Local energies for the quantum dimer model on a graph of twelve sites and 16 bonds

The bonds ⟨ij⟩ are 1–2, 1–3, 2–4, 2–5, 3–5, 3–6, 4–7, 5–7, 5–8, 6–8, 6–9, 7–10, 7–11, 8–11, 10–12, 11–12. The states are the coverings of all sites by disjoint bonds. Each way of re-pairing two dimers has amplitude −t, and adds v to the energy of the covering that allows it. Enclose the lowest eigenvalue E₀ for
  (a) t = 3; v = −4
  (b) t = 3; v = −2

Bounds are rounded outwards (lower ones down, upper ones up). Percentages come from the rounded numbers as printed.

(a) No off-diagonal element is positive, so by Perron–Frobenius some ground state is nonnegative and has every symmetry. The amplitudes are ψ₁ on [1–2 3–5 4–7 6–9 8–11 10–12], ψ₂ on [1–3 2–4 5–7 6–9 8–11 10–12], ψ₃ on [1–3 2–4 5–8 6–9 7–10 11–12], ψ₄ on [1–3 2–4 5–8 6–9 7–11 10–12], ψ₅ on [1–3 2–5 4–7 6–9 8–11 10–12]. On the amplitudes, H acts as
  (Hψ)₁ = −4ψ₁ − 3ψ₅
  (Hψ)₂ = −8ψ₂ − 3ψ₄ − 3ψ₅
  (Hψ)₃ = −4ψ₃ − 3ψ₄
  (Hψ)₄ = −3ψ₂ − 3ψ₃ − 8ψ₄
  (Hψ)₅ = −3ψ₁ − 3ψ₂ − 8ψ₅
The row sums are −7, −14, −7, −14, −14, so E₀ ≥ −14 (Gershgorin).

For any positive ψ, the lowest level is a weighted average of the entry-by-entry ratios Hψ/ψ, as the overlap of ψ with that nonnegative ground state shows. So the least ratio is a lower bound (Barta), while ⟨H⟩ is an upper bound. ψ = (1, 4, 1, 3, 3) gives Hψ = (−13, −50, −13, −39, −39), with ratios −13, −12.5, −13, −13, −13. The least gives E₀ ≥ −13, and ⟨H⟩ = (−13 − 200 − 13 − 117 − 117)/(1 + 16 + 1 + 9 + 9) = −115/9 ≤ −12.7777.

ψ = (3, 10, 3, 8, 8) gives Hψ = (−36, −128, −36, −103, −103), with ratios −12, −12.8, −12, −12.875, −12.875. The least gives E₀ ≥ −103/8 = −12.875, and ⟨H⟩ = (−108 − 1280 − 108 − 824 − 824)/(9 + 100 + 9 + 64 + 64) = −524/41 ≤ −12.7804.

ψ = (23, 84, 23, 67, 67) gives Hψ = (−293, −1074, −293, −857, −857), with ratios of about −12.74, −12.79, −12.74, −12.79, −12.79. The least gives E₀ ≥ −857/67 ≥ −12.7911, and ⟨H⟩ = (−6739 − 90216 − 6739 − 57419 − 57419)/(529 + 7056 + 529 + 4489 + 4489) ≤ −12.7856.

Hence −12.7911 ≤ E₀ ≤ −12.7856, a gap of 0.11% of the trial energy's depth below the best unsymmetrized configuration (at −8). Numerically (uncertified) E₀ ≈ −12.78565, so the lower bound has over 99% of the slack.

(b) Now
  (Hψ)₁ = −2ψ₁ − 3ψ₅
  (Hψ)₂ = −4ψ₂ − 3ψ₄ − 3ψ₅
  (Hψ)₃ = −2ψ₃ − 3ψ₄
  (Hψ)₄ = −3ψ₂ − 3ψ₃ − 4ψ₄
  (Hψ)₅ = −3ψ₁ − 3ψ₂ − 4ψ₅
The row sums are −5, −10, −5, −10, −10, so E₀ ≥ −10.

ψ = (2, 5, 2, 4, 4) gives Hψ = (−16, −44, −16, −37, −37), with ratios −8, −8.8, −8, −9.25, −9.25. The least gives E₀ ≥ −37/4 = −9.25, and ⟨H⟩ = (−32 − 220 − 32 − 148 − 148)/(4 + 25 + 4 + 16 + 16) = −116/13 ≤ −8.9230.

ψ = (4, 11, 4, 9, 9) gives Hψ = (−35, −98, −35, −81, −81), with ratios of about −8.75, −8.91, −8.75, −9, −9. The least gives E₀ ≥ −9, and ⟨H⟩ = (−140 − 1078 − 140 − 729 − 729)/(16 + 121 + 16 + 81 + 81) = −2816/315 ≤ −8.9396.

ψ = (16, 45, 16, 37, 37) gives Hψ = (−143, −402, −143, −331, −331), with ratios of about −8.94, −8.93, −8.94, −8.95, −8.95. The least gives E₀ ≥ −331/37 ≥ −8.9460, and ⟨H⟩ = (−2288 − 18090 − 2288 − 12247 − 12247)/(256 + 2025 + 256 + 1369 + 1369) = −9432/1055 ≤ −8.9402.

Hence −8.9460 ≤ E₀ ≤ −8.9402, a gap of 0.12% of the trial energy's depth below the best unsymmetrized configuration (at −4). Numerically E₀ ≈ −8.94029, so the lower bound has 98% of the slack.